A wire with seven sharp bends

A hard-walled strip of width 1 has mitred corners. Its centre line comes from infinity, turns 60° left at A, runs 1, turns 90° left at B, runs 1, turns 60° right at C, runs 1.5, turns 60° left at D, runs 3, turns 60° right at E, runs 3, turns 60° right at F, runs 1, turns 45° left at G, and goes on for ever. Bound the eigenvalues λₙ of −∇² below the continuum's edge π².

Bounds are rounded outwards (lower ones down, upper ones up). Gaps and binding energies come from the printed numbers.

Let the two leads start 1/4 beyond the first and last inner corners. Cut each lead off. A hard wall at the cut raises the levels. A Robin wall with the coefficient κ = √(t − ε), where t is that lead's threshold, can only lower any level that lies below the energy ε. With ε at the edge, finite elements (Lehmann–Goerisch from below, Ritz from above) bracket the count:

lead kept, in widths | Robin levels ≥ | hard levels ≤ | count | time
0 | 8.547, 9.422, 9.721, 10.08 | 9.005, 9.683, 10.06 | 2 to 3 | 0.4 s
1/2 | 8.686, 9.491, 9.731, 10.06 | 8.844, 9.643, 9.919 | 2 to 3 | 0.4 s
3/2 | 8.750, 9.542, 9.745, 10.03 | 8.770, 9.595, 9.816, 10.17 | 3 | 0.6 s

Putting ε at each level gives the lower bounds below, and trial tails that decay at the rate κ give the upper ones. Binding is the edge minus the upper bound.

n | κ | lower | upper | binding/edge | gap/binding
1 | 1.053 | 8.75962 | 8.76012 | 11.2% | 0.045%
2 | 0.5497 | 9.56724 | 9.56731 | 3.06% | 0.023%
3 | 0.321 | 9.76636 | 9.76645 | 1.05% | 0.087%

So exactly three levels lie below the edge. By the same method, a lone bend has its lowest level in [9.8208, 9.8210] at 45°, [9.7195, 9.7199] at 60° and [9.1690, 9.1702] at 90°. So by the upper bounds λ₁ binds 1.59 times as strongly as the sharpest bend alone. The table gives the trial probabilities (uncertified).

n | AB | BC | CD | DE | EF | FG | both ends
1 | 34.9% | 35.3% | 14.3% | 1.7% | <0.1% | <0.1% | 13.8%
2 | 0.3% | 0.1% | 1.1% | 15.7% | 43.8% | 21.3% | 17.7%
3 | 2.2% | 0.4% | 11.7% | 41.6% | 11.1% | 9.5% | 23.5%